Choosing N-representability conditions beyond P, Q and G: 7 electrons in 6 orbitals of the radical O=C=N[S] with its O–C bond stretched to 2.05 Å

The radical CNOS (SMILES O=C=N[S]), with its O–C bond stretched from 1.16 to 2.05 Å. It lies in the xy plane. Bond lengths in Å: C–N 1.19. We keep 7 electrons in 6 atom-centred combinations of ROHF/6-31G orbitals of the doublet, and freeze the other 30. They are 1 = sp(C), 2 = pz(C), 3 = pz(N), 4 = pz(O), 5 = pz(S), 6 = p(O).

H = Σ h_pq E_pq + ½ Σ (pq|rs)(E_pq E_rs − δ_qr E_ps), where E_pq = a_p†a_q + b_p†b_q, and a and b annihilate up and down electrons. Our bounds are for this finite model, defined by these rounded integrals, with h_pq = h_qp, (pq|rs) = (qp|rs) = (rs|pq) and all others zero. All energies are in millihartree.
h11 = −2669, h22 = −2382, h33 = −2264, h44 = −2408, h55 = −1568, h66 = −2478, h16 = −93, h23 = −145, h24 = −14, h25 = 7, h34 = 1, h35 = −100
(11|11) = 686, (11|22) = 584, (11|33) = 305, (11|44) = 299, (11|55) = 162, (11|66) = 326, (22|22) = 634, (22|33) = 366, (22|44) = 245, (22|55) = 179, (22|66) = 260, (33|33) = 744, (33|44) = 160, (33|55) = 288, (33|66) = 166, (44|44) = 791, (44|55) = 108, (44|66) = 727, (55|55) = 497, (55|66) = 110, (66|66) = 825
(12|12) = 96, (13|13) = 2, (14|14) = 1, (16|16) = 6, (23|23) = 6, (24|24) = 1, (26|26) = 1, (35|35) = 3, (46|46) = 41
(11|16) = 4, (11|23) = −14, (11|24) = −2, (11|25) = 3, (11|35) = −1, (22|16) = 1, (22|23) = −6, (22|24) = −6, (22|25) = 3, (22|35) = −2, (33|16) = 1, (33|23) = −15, (33|24) = −4, (33|25) = 1, (33|34) = 2, (33|35) = −2, (33|45) = −1, (44|16) = −25, (44|23) = −5, (44|24) = −7, (44|25) = 1, (44|34) = 5, (55|16) = 1, (55|23) = −2, (55|24) = −1, (55|25) = −1, (55|35) = −1, (66|16) = −28, (66|23) = −5, (66|24) = −5, (66|25) = 1, (66|34) = 4
(12|13) = −9, (12|14) = 2, (12|15) = 1, (12|26) = 2, (12|36) = 1, (12|46) = 5, (13|46) = −1, (14|26) = 1, (14|46) = −2, (16|24) = 1

How cheaply can we bound the energy E of the lowest doublet to within 0.7? The variational 2-RDM (two-electron reduced density matrix) lower bound, or bootstrap, is a semidefinite program. Its unknowns are the one- and two-body moments (expectation values), and it minimizes ⟨H⟩ under conditions that the true state meets. The moments that it finds, the minimizer, need not be those of any state. They can be taken real, and averaged over spin rotations and the changes of orbitals' signs that leave H unchanged. For an open shell, averaging over rotations makes the program smaller but the bound weaker. We start with the sum rules ⟨N⟩ = 7, ⟨E_pq N⟩ = 7⟨E_pq⟩ and ⟨S²⟩ = ¾, and with ⟨O†O⟩ ≥ 0 for every O that removes two electrons (the P condition), adds two (Q) or moves one (G). At each step we try further conditions, going on to larger ones, up to a limit, if none gains much. We shortlist them by their results, and from that list keep the cheapest that meets the target, or else the cheapest that gains at least two thirds as much as the best.

For orbital 1, say, α1 = a1†a1, β1 = b1†b1, α1′ = 1 − α1, n1 = E11, m1 = 2 − n1, q1 = n1 − 1, S1 is its spin, and z1 and s1 project on zero and single occupation. A configuration lists the number of electrons in each orbital. The upper bound comes from a trial state, here the lowest doublet eigenvector, at −10347.61. Its main configurations, with their weights rounded down, are 211111 39.4%, 202111 38.0%, 111112 5.3%, 201121 5.2%, 102112 3.7%, 220111 2.3%. Numbers are computed in floating point unless they are called proved. Proved bounds are rounded outwards. Unproved energies and gains can be off by 1 in their last digit, as we round them so that they add up. Working uses the printed numbers, an expectation value given without working uses the unrounded moments, and a 0 may be a small number rounded.

Step 1. P, Q and G give −10363.07, which leaves a gap of 15.46. We show a few of the moments, rounded, in units of 10⁻³. We mostly pick ones that differ a lot from the trial state's, or that a test below depends on.
moment | meaning | trial state | minimizer
z1 | sp(C) empty | 8 | 16
S1·S6 | spin correlation of sp(C) and p(O) | 0 | −82
S2·S3 | spin correlation of pz(C) and pz(N) | −327 | −342
S3·S5 | spin correlation of pz(N) and pz(S) | −60 | −118
S5·S6 | spin correlation of pz(S) and p(O) | −388 | −216
E53 | an electron from pz(N) to pz(S) | 321 | 370
E61 | an electron from sp(C) to p(O) | 301 | 394
Against the trial state, the minimizer changes the terms of H that move no electrons by +17.2. Among the others, it saves most on moving an electron from sp(C) to p(O) (−22.8), then an electron from pz(N) to pz(S) (−10.4).

Erdahl's T1 condition is ⟨O†O + OO†⟩ ≥ 0 for any sum O of products of three annihilators. The three-body terms cancel. T2 is like T1, but for products of a creator followed by two annihilators. The negative eigenvalues of the whole T1 matrix, over spin orbitals, add up to −612 in those units, with most weight on products of the orbitals 235 (7%), 445 (7%), 455 (6%) and 166 (5%). Those of T2 add up to −2607, led by 4†45 (3%), 1†16 (2%), 5†46 (2%) and 5†45 (2%).

To find the numbered tests, we scan thousands of simple inequalities at the minimizer, and pick a few that it breaks, favouring short ones with a large estimated gain. For contrast, we sometimes add one that it meets.

(1) This tests the amplitude for moving an electron from sp(C) to p(O) with the T2 operators u = b1†a1a6, v = b6†a1a6 and w = b2†a1a2, writing (u,v) for ⟨u†v + vu†⟩.
(u,u) = ⟨α1β1′α6 + α1′β1α6′⟩ = ⟨α1′ − α1′β1′ − α1′α6 + β1′α6⟩ = 122 − 16 − 122 + 67 = 51
(v,v) = ⟨α1α6β6′ + α1′α6′β6⟩ = ⟨α6 − α1′α6 + α1′β6 − α6β6⟩ = 535 − 122 + 67 − 116 = 364
(w,w) = ⟨α1α2β2′ + α1′α2′β2⟩ = ⟨α2 − α1′α2 + α1′β2 − α2β2⟩ = 321 − 59 + 76 − 55 = 283
(u,v) = ⟨b6†b1α1′ − b6†b1α6⟩ = 4 − 153 = −149
(u,w) = ⟨−a6†b2†b1a2⟩ = −15
(v,w) = ⟨−a2†b6†b2a6⟩ = −21
For O = 10u + 4v + w, (O,O) = 100(51) + 16(364) + 283 + 80(−149) + 20(−15) + 8(−21) = −1181, which is impossible. The trial state gives 503.

(2) X = α2 + α3 + α5 − 1 takes integer values, so X(X − 1) ≥ 0.
⟨½X(X − 1)⟩ = ⟨1 − α2 − α3 − α5 + α2α3 + α2α5 + α3α5⟩ = 1000 − 321 − 679 − 552 + 40 + 191 + 313 = −8, which is impossible. The trial state gives 4.1.

T2′ extends T2 by letting each of its two squares add its own single annihilators, on any of the same orbitals, to O. Braces limit O to some orbitals. Three sets in braces give the orbitals for each of O's three factors. Doublet or quartet limits O to that spin. We can ask that a few orbitals have a positive reduced density matrix, with only the electron numbers and spins that the other orbitals can complete. Its higher moments are new unknowns, shared with any other condition on those orbitals.
A condition's cost is its number of Lagrange multipliers: one for an equation or inequality, and r(r + 1)/2 for each spin block with r rows, which makes 2034 for P, Q and G. Its least eigenvalue is that of its matrix at the current minimizer, in the moments' units, with a row for each distinct product of operators. Its gain is the rise in the bound when we add it and solve again. A density matrix has a row for each allowed state. Higher moments are chosen to make the least eigenvalue as large as possible, even where kept conditions share them.
To search for good orbitals for a type of condition, we estimate the gains of many choices, solve with up to three of the most promising, and list the best. Other candidates may just take the orbitals of a numbered test. In all we solve with 13 conditions, and list 8.
condition | cost | least eigenvalue | gain
(1) with any coefficients | 6 | −9.7 | 0.36
T1 on {5}{2,3}{3,5} | 16 | −10 | 1.35
(2) for every choice of orbitals | 20 | – | 0.40
T1 on {2,3,5} | 37 | −11 | 1.42
T2′ on {1,6}†{1}{6} | 39 | −8.1 | 0.24
doublet T1 on {2,3}{3,5}{1,3,5} | 91 | −10 | 1.33
T2 on {1,2,6}†{1}{2,6} | 99 | −9.7 | 0.36
density matrix of {2,3,5} | 104 | −1.0 | 5.15
We keep the density matrix of {2,3,5}, and the gap falls to 10.31.

Step 2. The unit is now 10⁻⁴.
moment | meaning | trial state | minimizer
q6 | excess electrons in p(O) | 1042 | 660
z1 | sp(C) empty | 76 | 132
S1·S6 | spin correlation of sp(C) and p(O) | 0 | −669
S5·S6 | spin correlation of pz(S) and p(O) | −3882 | −2064
E61 | an electron from sp(C) to p(O) | 3015 | 3802

The negative eigenvalues of T1 add up to −5201, led by 456 (9%), 455 (7%), 146 (6%) and 466 (6%). Those of T2 add up to −21659, led by 5†46 (3%), 4†46 (3%), 4†45 (3%) and 1†16 (3%).

(3) This tests the amplitude for moving an electron from sp(C) to p(O) with the T2 operators u = b1†a1a6, v = b6†a1a6 and w = b4†a4a6.
(u,u) = ⟨α1β1′α6 + α1′β1α6′⟩ = ⟨α1′ − α1′β1′ − α1′α6 + β1′α6⟩ = 1085 − 132 − 1083 + 637 = 507
(v,v) = ⟨α1α6β6′ + α1′α6′β6⟩ = ⟨α6 − α1′α6 + α1′β6 − α6β6⟩ = 5330 − 1083 + 637 − 1117 = 3767
(w,w) = ⟨α4β4′α6 + α4′β4α6′⟩ = ⟨β4 − α4β4 + α4α6 − β4α6⟩ = 5396 − 851 + 3381 − 2079 = 5847
(u,v) = ⟨b6†b1α1′ − b6†b1α6⟩ = 17 − 1497 = −1480
(u,w) = ⟨−a1†b4†b1a4⟩ = −5
(v,w) = ⟨−a4†b6†b4a1⟩ = −461
For O = 20u + 8v + w, (O,O) = 400(507) + 64(3767) + 5847 + 320(−1480) + 40(−5) + 16(−461) = −31441, which is impossible. The trial state gives 20675.

(4) This tests the amplitude for moving an electron from sp(C) to p(O) with the T1 operators u = a1a6b6, v = a1b1a6 and w = a1a4b4.
(u,u) = ⟨α1α6β6 + α1′α6′β6′⟩ = ⟨α1′ − α1′α6 − α1′β6 + α6β6⟩ = 1085 − 1083 − 637 + 1117 = 482
(v,v) = ⟨α1β1α6 + α1′β1′α6′⟩ = ⟨α6 + α1′β1′ − α1′α6 − β1′α6⟩ = 5330 + 132 − 1083 − 637 = 3742
(w,w) = ⟨α1α4β4 + α1′α4′β4′⟩ = ⟨α1′ − α1′α4 − α1′β4 + α4β4⟩ = 1085 − 595 − 590 + 851 = 751
(u,v) = ⟨b6†b1α1′ − b6†b1α6⟩ = 17 − 1497 = −1480
(u,w) = ⟨a6†b6†b4a4⟩ = −111
(v,w) = ⟨−a4†b4†b1a6⟩ = −84
For O = 5u + 2v + w, (O,O) = 25(482) + 4(3742) + 751 + 20(−1480) + 10(−111) + 4(−84) = −3277, which is impossible. The trial state gives 954.

We solve with 11 conditions, and list 6.
condition | cost | least eigenvalue | gain
quartet T2 on {1,6}†{1,6}{2,6} | 21 | −65 | 0.24
T1 on {1}{4,6}{1,4,6} | 22 | −111 | 0.28
T2 on {1,2,6}†{1}{4,6} | 99 | −78 | 0.35
T2 on {1,4,6}†{6}{1,4} | 99 | −70 | 0.26
density matrix of {1,2,6} | 104 | −10 | 2.67
density matrix of {1,4,6} | 104 | −9.1 | 1.90
We keep the density matrix of {1,2,6}, and the gap falls to 7.64.

Step 3.
moment | meaning | trial state | minimizer
S1·S6 | spin correlation of sp(C) and p(O) | 0 | −352
S5·S6 | spin correlation of pz(S) and p(O) | −3882 | −2506
E61 | an electron from sp(C) to p(O) | 3015 | 3496
E54m4 | an electron from pz(O) to pz(S), times holes in pz(O) | −259 | −8
E54n5 | an electron from pz(O) to pz(S), times electrons in pz(S) | −269 | −939

The negative eigenvalues of T1 add up to −4365, led by 456 (12%), 455 (7%), 246 (6%) and 146 (5%). Those of T2 add up to −19558, led by 5†46 (4%), 4†46 (4%), 4†45 (4%) and 5†56 (3%).

(5) This tests the amplitude for moving an electron from pz(O) to pz(S) with the T1 operators u = a4b4a5, v = a4a5b5, w = a2a4b5 and x = b2a4a5.
(u,u) = ⟨α4β4α5 + α4′β4′α5′⟩ = ⟨1 − α4 − β4 − α5 + α4β4 + α4α5 + β4α5⟩ = 330
(v,v) = ⟨α4α5β5 + α4′α5′β5′⟩ = ⟨1 − α4 − α5 − β5 + α4α5 + α4β5 + α5β5⟩ = 529
(w,w) = ⟨α2α4β5 + α2′α4′β5′⟩ = ⟨1 − α2 − α4 − β5 + α2α4 + α2β5 + α4β5⟩ = 3432
(x,x) = ⟨β2α4α5 + β2′α4′α5′⟩ = ⟨1 − β2 − α4 − α5 + β2α4 + β2α5 + α4α5⟩ = 835
(u,v) = ⟨b5†b4 − b5†b4α4 − b5†b4α5⟩ = 466
(u,w) = ⟨a5†b4†b5a2⟩ = 160
(u,x) = ⟨b4†b2 − b4†b2α4 − b4†b2α5⟩ = −181
(v,w) = ⟨a5†a2 − a5†a2α4 − a5†a2β5⟩ = −916
(v,x) = ⟨−b5†b2 + b5†b2α4 + b5†b2α5⟩ = −80
(w,x) = ⟨−a2†b5†b2a5⟩ = 386
For O = 3u − 3v − w + x, (O,O) = 9(330) + 9(529) + 3432 + 835 − 18(466) − 6(160) + 6(−181) + 6(−916) − 6(−80) − 2(386) = −4224, which is impossible. The trial state gives 1695. Mixing in 4224/5919 ≈ 71% of the trial state would repair it, so alone it can close at most that much of the gap.

We solve with 30 conditions, and list 12. From a long list like this one we also drop some at random, but never the best of all.
condition | cost | least eigenvalue | gain
(5) alone | 1 | – | 0.08
T1 on {4,5} | 3 | −47 | 0.00
T2 on {6}†{5}{2,4,5} | 18 | −122 | 0.03
T1 on {4,5}{5,6}{2,4,5} | 101 | −322 | 0.18
density matrix of {2,4,5} | 104 | −22 | 0.33
doublet T1 on {4,5}{4,5}{1,2,4,6} | 105 | −300 | 0.19
T1 on {1,2,4,6} | 220 | −134 | 0.68
T2 on {1,6}†{2,3,5}{2,3,4,5} | 543 | −435 | 0.50
T1 on {1,2,3,4,5} | 875 | −322 | 1.98
doublet T1 on {2,4,5,6}{2,4,5,6}{1,3,4,5,6} | 1378 | −516 | 1.07
T1 on {1,2,6}{2,3,4}{1,3,4,5,6} | 1602 | −443 | 2.82
T2′ on {1,2,3,4,5,6}†{4}{1,4,5,6} | 1656 | −375 | 0.58
We keep T1 on {1,2,3,4,5}, and the gap falls to 5.66.

Step 4.
moment | meaning | trial state | minimizer
S2·S6 | spin correlation of pz(C) and p(O) | −461 | 46
S4·S5 | spin correlation of pz(O) and pz(S) | −4547 | −5537
S5·S6 | spin correlation of pz(S) and p(O) | −3882 | −2398
E53 | an electron from pz(N) to pz(S) | 3211 | 3443
E61 | an electron from sp(C) to p(O) | 3015 | 3399
Against the trial state, the minimizer changes the terms of H that move no electrons by +9.3. Among the others, it saves most on moving an electron from sp(C) to p(O) (−9.9), then an electron from pz(N) to pz(S) (−4.9), then an electron from pz(C) to pz(O) (−3.9).

The negative eigenvalues of T1 add up to −3125, led by 456 (24%), 246 (12%), 236 (6%) and 126 (5%). Those of T2 add up to −15681, led by 4†46 (7%), 4†45 (6%), 5†46 (5%) and 6†45 (3%).

(6) Let T = S3 + S4 + S5, the spin of pz(N), pz(O) and pz(S), and X = s3 + s4 + s5 − 2. If all are singly occupied, X = 1 and a spin is left over, so T² ≥ ¾. Otherwise X ≤ 0. So T² ≥ ¾X.
⟨T² − ¾X⟩ = ⟨3/2 + 2 S3·S4 + 2 S3·S5 + 2 S4·S5⟩ = 15000 + 2(105) + 2(−842) + 2(−5537) = 2452, so it holds. The trial state gives 4816.

(7) This tests the amplitude for moving an electron from sp(C) to p(O) with the T2 operators u = b5†a4b6, v = b5†b4a6, w = b5†b1a4 and x = b5†a1b4.
(u,u) = ⟨α4β5′β6 + α4′β5β6′⟩ = ⟨β5 − α4β5 + α4β6 − β5β6⟩ = 689
(v,v) = ⟨β4β5′α6 + β4′β5α6′⟩ = ⟨β5 − β4β5 + β4α6 − β5α6⟩ = 2781
(w,w) = ⟨β1α4β5′ + β1′α4′β5⟩ = ⟨α4 − β1′α4 + β1′β5 − α4β5⟩ = 632
(x,x) = ⟨α1β4β5′ + α1′β4′β5⟩ = ⟨β4 − α1′β4 + α1′β5 − β4β5⟩ = 4142
(u,v) = ⟨−a4†b6†b4a6⟩ = 1387
(u,w) = ⟨−b6†b1α4 + b6†b1β5⟩ = −66
(u,x) = ⟨a4†b6†b4a1⟩ = 485
(v,w) = ⟨a6†b4†b1a4⟩ = 485
(v,x) = ⟨−a6†a1β4 + a6†a1β5⟩ = −565
(w,x) = ⟨−a1†b4†b1a4⟩ = 54
For O = 5u − 3v + 2w − x, (O,O) = 25(689) + 9(2781) + 4(632) + 4142 − 30(1387) + 20(−66) − 10(485) − 12(485) + 6(−565) − 4(54) = −8282, which is impossible. The trial state gives 7806. So alone it can close at most 8282/16088 ≈ 51% of the gap.

The stability condition is ⟨[O†, [H, O]]⟩ ≥ 0 for every combination O of the E_pq, which keeps N and S and so can't lower the energy.
We solve with 24 conditions, and list 12.
condition | cost | least eigenvalue | gain
(7) alone | 1 | – | 0.09
(6) alone | 1 | – | 0.00
T2 on {5}†{4}{1,6} | 13 | −255 | 0.13
doublet T1 on {4,6}{1,2,3,6}{1,2,4,6} | 465 | −133 | 0.95
T1 on {1,2,6}{1,4,6}{2,3,4,6} | 650 | −134 | 1.02
stability condition | 666 | – | 0.00
quartet T2 on {1,2,3,5,6}†{1,3,4,5}{2,3,4,5} | 1275 | −100 | 0.81
T1 on {1,2,6}{2,3,4}{1,3,4,5,6} | 1602 | −663 | 1.50
T2′ on {1,2,4,5,6}†{1,4,6}{1,4,6} | 1660 | −597 | 0.66
density matrices of {1,2,4,6} and {2,3,4,5} | 1692 | −6.3 | 3.47
all of T1 | 2695 | −671 | 2.05
T2 on {1,2,4,5,6}†{4,6}{1,2,4,5,6} | 3870 | −766 | 0.74
We keep the density matrices of {1,2,4,6} and {2,3,4,5}, and the gap falls to 2.19.

Step 5.
moment | meaning | trial state | minimizer
s5 | pz(S) singly occupied | 9040 | 8969
S4·S5 | spin correlation of pz(O) and pz(S) | −4547 | −5630
S5·S6 | spin correlation of pz(S) and p(O) | −3882 | −2962
E53 | an electron from pz(N) to pz(S) | 3211 | 3326
E61 | an electron from sp(C) to p(O) | 3015 | 3097

The negative eigenvalues of T1 add up to −1922, led by 456 (21%), 236 (10%), 246 (8%) and 445 (5%). Those of T2 add up to −9388, led by 4†46 (7%), 4†45 (6%), 5†46 (4%) and 6†45 (4%).

(8) This tests the spins and occupations of pz(O), pz(S) and p(O) with the T2 operators u = b5†a4a5, v = b1†a1a4, w = b6†a4a6 and x = b3†a3a4.
(u,u) = ⟨α4α5β5′ + α4′α5′β5⟩ = ⟨β5 + α4α5 − α4β5 − α5β5⟩ = 731
(v,v) = ⟨α1β1′α4 + α1′β1α4′⟩ = ⟨α1′ − α1′β1′ − α1′α4 + β1′α4⟩ = 738
(w,w) = ⟨α4α6β6′ + α4′α6′β6⟩ = ⟨β6 + α4α6 − α4β6 − α6β6⟩ = 5870
(x,x) = ⟨α3β3′α4 + α3′β3α4′⟩ = ⟨β3 − α3β3 + α3α4 − β3α4⟩ = 2635
(u,v) = ⟨a1†b5†b1a5⟩ = 238
(u,w) = ⟨−a5†b6†b5a6⟩ = −1974
(u,x) = ⟨a3†b5†b3a5⟩ = 470
(v,w) = ⟨a1†b6†b1a6⟩ = 15
(v,x) = ⟨−a1†b3†b1a3⟩ = −26
(w,x) = ⟨a3†b6†b3a6⟩ = −32
For O = 6u − 2v + 2w − x, (O,O) = 36(731) + 4(738) + 4(5870) + 2635 − 24(238) + 24(−1974) − 12(470) − 8(15) + 4(−26) − 4(−32) = −3441, which is impossible. The trial state gives 8575.

We solve with 7 conditions, and list 6.
condition | cost | least eigenvalue | gain
(8) with any coefficients | 10 | −77 | 0.02
T2 on {1,3,5,6}†{4}{1,3,5,6} | 664 | −151 | 0.03
stability condition | 666 | – | 0.00
doublet T1 on {2,5}{1,2,6}{1,3,4,5} | 703 | −303 | 0.37
all of T1 | 2695 | −341 | 0.74
quartet T2 | 4095 | −178 | 0.45
We keep all of T1, and the gap falls to 1.45.

Step 6.
moment | meaning | trial state | minimizer
S2·S6 | spin correlation of pz(C) and p(O) | −461 | −344
S3·S5 | spin correlation of pz(N) and pz(S) | −605 | −697
S3·S6 | spin correlation of pz(N) and p(O) | 2 | −40
E53 | an electron from pz(N) to pz(S) | 3211 | 3300
E61 | an electron from sp(C) to p(O) | 3015 | 3081

The negative eigenvalues of T2 add up to −601, led by 2†23 (8%), 5†55 (6%), 3†23 (4%) and 5†23 (3%).

We solve with 5 conditions, and list 4.
condition | cost | least eigenvalue | gain
density matrices of {1,2,3}, {1,2,5}, {1,3,4} and {1,3,5} | 416 | −0.16 | 0.06
quartet T2 | 4095 | −14 | 0.16
T2 on {1,2,3,5}†{2,3,5}{1,2,3,5,6} | 4236 | −12 | 0.12
T2′ on {1,2,3,5,6} | 10455 | −39 | 0.58
We keep T2′ on {1,2,3,5,6}, and the gap falls to 0.87.

Step 7.
moment | meaning | trial state | minimizer
S2·S6 | spin correlation of pz(C) and p(O) | −461 | −409
S3·S4 | spin correlation of pz(N) and pz(O) | 60 | 96
S3·S6 | spin correlation of pz(N) and p(O) | 2 | −45
E42 | an electron from pz(C) to pz(O) | 776 | 889
E61 | an electron from sp(C) to p(O) | 3015 | 3051
Against the trial state, the minimizer changes the terms of H that move no electrons by +1.21. Among the others, it saves most on moving an electron from sp(C) to p(O) (−0.91), then an electron from pz(C) to pz(O) (−0.83), then an electron from pz(N) to pz(S) (−0.75).

The negative eigenvalues of T2 add up to −116, led by 2†23 (8%), 5†55 (6%), 2†55 (3%) and 2†33 (3%).

We solve with 4 conditions, and list 3.
condition | cost | least eigenvalue | gain
stability condition | 666 | – | 0.00
density matrix of {1,2,3,5} | 846 | −0.13 | 0.26
quartet T2 | 4095 | −2.5 | 0.00
The last addition has cut the gain of quartet T2 from 0.16 to 0.00. We keep the density matrix of {1,2,3,5}, and the gap falls to 0.61.

These seven additions cost 16771, and meet the target. Leaving out each addition in turn would lose 0.00, 0.00, 0.00, 1.64, 0.23, 0.07 and 0.26. So T2′ on {1,2,3,5,6}, the costliest that the target can spare, could now be dropped, which would save 10455 and leave a gap of 0.68. For comparison, P, Q and G would leave 6.49 with all of T1 at a cost of 2695, or 0.63 with all of T2′ at a cost of 30201.

For the member of the multiplet with Sz = S, which S₊ annihilates, instead of the average over rotations, P, Q and G alone would cost 5772 and leave an energy gap of 10.49.

For the conditions that we kept, the Lagrange multipliers write H as a constant plus terms with nonnegative expectation values (a sum-of-squares certificate, too long to print). Rounding them and the trial state, checking in exact arithmetic and rounding the result outwards proves −10348.23 ≤ E ≤ −10347.61.
Evaluating the certificate in the trial state shows where the remaining gap is, rounded so as to add up: 0.03 in Q, 0.04 in G, 0.19 in the density matrices of {1,2,4,6} and {2,3,4,5}, 0.14 in all of T1, 0.13 in T2′ on {1,2,3,5,6} and 0.08 in the density matrix of {1,2,3,5}. The other conditions have under 0.01 each.